Ground state of a quantum tree with six Dirichlet ends

The wires are AB, AC, CD, CF, DE, EG, FI, GH, GJ, HK, JL, KM, KN, AO, DO, EO, FO, HO, JO of length 1. On each, the Hamiltonian is −d²/dx². At an end marked O, ψ = 0. At the vertices A to N, ψ is continuous and its outgoing slopes add up to zero. Bound the lowest level λ₁.

Bounds are rounded outwards (lower ones down, upper ones up), and the tabulated energies are rounded up. Gaps come from the printed bounds.

The total length is 19, and cutting AB, FI, HK, JL, KM or KN would isolate a part from O, so rearrangement onto an interval with one free end gives λ₁ ≥ π²/1444 ≥ 0.00683.

The torsion function w solves −w″ = 1. Its vertex values, named after the vertices, obey Σ(own − neighbour's)/ℓ = Σℓ/2, summed over a vertex's wires, of lengths ℓ:

6A − 2B − 2C = 3
−2A + 2B = 1
−2A + 6C − 2D − 2F = 3
−2C + 6D − 2E = 3
−2D + 6E − 2G = 3
−2C + 6F − 2I = 3
−2E + 6G − 2H − 2J = 3
−2G + 6H − 2K = 3
−2F + 2I = 1
−2G + 6J − 2L = 3
−2H + 6K − 2M − 2N = 3
−2J + 2L = 1
−2K + 2M = 1
−2K + 2N = 1

So (A, B, C, D, E, F, G, H, I, J, K, L, M, N) = (205, 247, 242, 190, 202, 205, 290, 313, 247, 229, 523, 271, 565, 565)/84.

wire | ℓ | w, with x from the first end | maximum | ∫w | ∫w²
AB | 1 | 205/84 + x − x²/2 | 2.940 at B | 2.7738 | 7.716
AC | 1 | 205/84 + 79x/84 − x²/2 | 2.883 at x = 79/84 | 2.7440 | 7.547
CD | 1 | 121/42 − 5x/42 − x²/2 | 121/42 at C | 2.6548 | 7.081
CF | 1 | 121/42 + 5x/84 − x²/2 | 2.883 at x = 5/84 | 2.7440 | 7.547
DE | 1 | 95/42 + 9x/14 − x²/2 | 2.469 at x = 9/14 | 29/12 | 5.843
EG | 1 | 101/42 + 65x/42 − x²/2 | 145/42 at G | 3.0119 | 9.164
FI | 1 | 205/84 + x − x²/2 | 2.940 at I | 2.7738 | 7.716
GH | 1 | 145/42 + 65x/84 − x²/2 | 3.752 at x = 65/84 | 3.6726 | 13.496
GJ | 1 | 145/42 − 19x/84 − x²/2 | 145/42 at G | 3.1726 | 10.111
HK | 1 | 313/84 + 3x − x²/2 | 6.226 at K | 5.0595 | 26.121
JL | 1 | 229/84 + x − x²/2 | 3.226 at L | 3.0595 | 9.383
KM | 1 | 523/84 + x − x²/2 | 6.726 at M | 6.5595 | 43.050
KN | 1 | 523/84 + x − x²/2 | 6.726 at N | 6.5595 | 43.050
AO | 1 | 205/84 − 163x/84 − x²/2 | 2.440 at A | 1.3036 | 2.197
DO | 1 | 95/42 − 37x/21 − x²/2 | 95/42 at D | 17/14 | 1.902
EO | 1 | 101/42 − 40x/21 − x²/2 | 101/42 at E | 9/7 | 2.136
FO | 1 | 205/84 − 163x/84 − x²/2 | 2.440 at F | 1.3036 | 2.197
HO | 1 | 313/84 − 271x/84 − x²/2 | 3.726 at H | 1.9464 | 4.947
JO | 1 | 229/84 − 187x/84 − x²/2 | 2.726 at J | 1.4464 | 2.713

For a positive function, the least value of −w″/w is a lower bound (Barta), so λ₁ ≥ 1/max w ≥ 0.1486. As a trial state, w gives λ₁ ≤ ∫w/∫w² ≈ 55.702/213.92, at most 0.2604.

A bound on λ₂ comes from the trace of the Green function. Between vertices it is the inverse R of the conductance matrix, and 84R has the lower triangle

A: 55
B: 55 139
C: 26 26 52
D: 10 10 20 40
E: 4 4 8 16 40
F: 13 13 26 10 4 55
G: 2 2 4 8 20 2 52
H: 1 1 2 4 10 1 26 55
I: 13 13 26 10 4 55 2 1 139
J: 1 1 2 4 10 1 26 13 1 55
K: 1 1 2 4 10 1 26 55 1 13 139
L: 1 1 2 4 10 1 26 13 1 55 13 139
M: 1 1 2 4 10 1 26 55 1 13 139 13 223
N: 1 1 2 4 10 1 26 55 1 13 139 13 139 223

Setting ψ = 0 at all vertices lowers no level, and reduces Σ1/λₙ by T = Σℓ(Rᵤᵤ + Rᵤᵥ + Rᵥᵥ)/3 = (249 + 133 + 112 + 133 + 96 + 112 + 249 + 133 + 133 + 249 + 249 + 501 + 501 + 55 + 40 + 40 + 55 + 55 + 55)/252 = 25/2. It leaves the lowest levels π² and π². So 1/λ₁ ≤ T + 1/π², or λ₁ ≥ 0.07935, and 1/λ₂ ≤ T + 2/π² − 1/0.2604, or λ₂ ≥ 0.112. That fails to clear 0.2604.

Grounding one more vertex (ψ = 0 there) gives a lowest level of at most λ₂. The new torsion function peaks at 147/22 for A, 6.705 for B, 86/13 for C, 13/2 for D, 49/8 for E, 147/22 for F, 5 for G, 3 for H, 6.705 for I, 6.082 for J, 2.896 for K, 6.424 for L, 2.910 for M and 2.910 for N. With K grounded it has A = 333/139, B = 805/278, C = 388/139, D = 579/278, E = 272/139, F = 333/139, G = 318/139, H = 351/278, I = 805/278, J = 298/139, L = 735/278, M = 1/2, N = 1/2 and peaks at B and at I, so Barta gives λ₂ ≥ 0.345.

With more digits, the energy of w is 55.7024/213.918 ≈ 0.26039, and its variance is 19/213.918 − 0.26039² ≈ 0.021016. Temple's bound is 0.26039 − 0.021016/(0.345 − 0.26039), so λ₁ ≥ 0.0120, no better than Barta's 0.1486. Each further step solves −v″ = w and replaces w by v. The table gives its energy and variance, and Temple's bound both with λ₂ ≥ 0.345 and with λ₂ ≥ 0.433, which an exact count of levels proves.

step | upper | variance | lower, with 0.345 | with 0.433 | smaller gap/upper | time so far
1 | 0.260391 | 0.021016 | 0.0120 | 0.1386 | 47% | <1 ms
2 | 0.21691 | 0.0032652 | 0.1914 | 0.2017 | 7.0% | 4 ms
3 | 0.2058 | 0.000743 | 0.2004 | 0.2025 | 1.6% | 6 ms
4 | 0.203283 | 0.000161 | 0.20214 | 0.20258 | 0.35% | 8 ms

With the bound on λ₂ at 2.13 times the last energy, this converges slowly. On a wire of length ℓ, a solution of energy k² is fixed by its end values, which allows an exact count. The number of levels below k² is Σ⌊kℓ/π⌋ plus the number of negative Gaussian pivots of the vertex matrix with diagonal Σ cot kℓ and off-diagonals −1/sin kℓ.

Here every kℓ is below π, so only the pivots count.

k | pivots, A to N | count
0.4501 | 6.21, 1.22, 4.76, 5.10, 5.17, 4.81, 5.18, 5.19, 0.969, 4.98, 5.15, 1.00, 1.03, 7.3×10⁻⁶ | 0
0.4502 | 6.21, 1.22, 4.76, 5.10, 5.17, 4.81, 5.18, 5.19, 0.968, 4.98, 5.15, 1.00, 1.03, −0.00053 | 1

The count alone gives 0.202590 ≤ λ₁ ≤ 0.202681.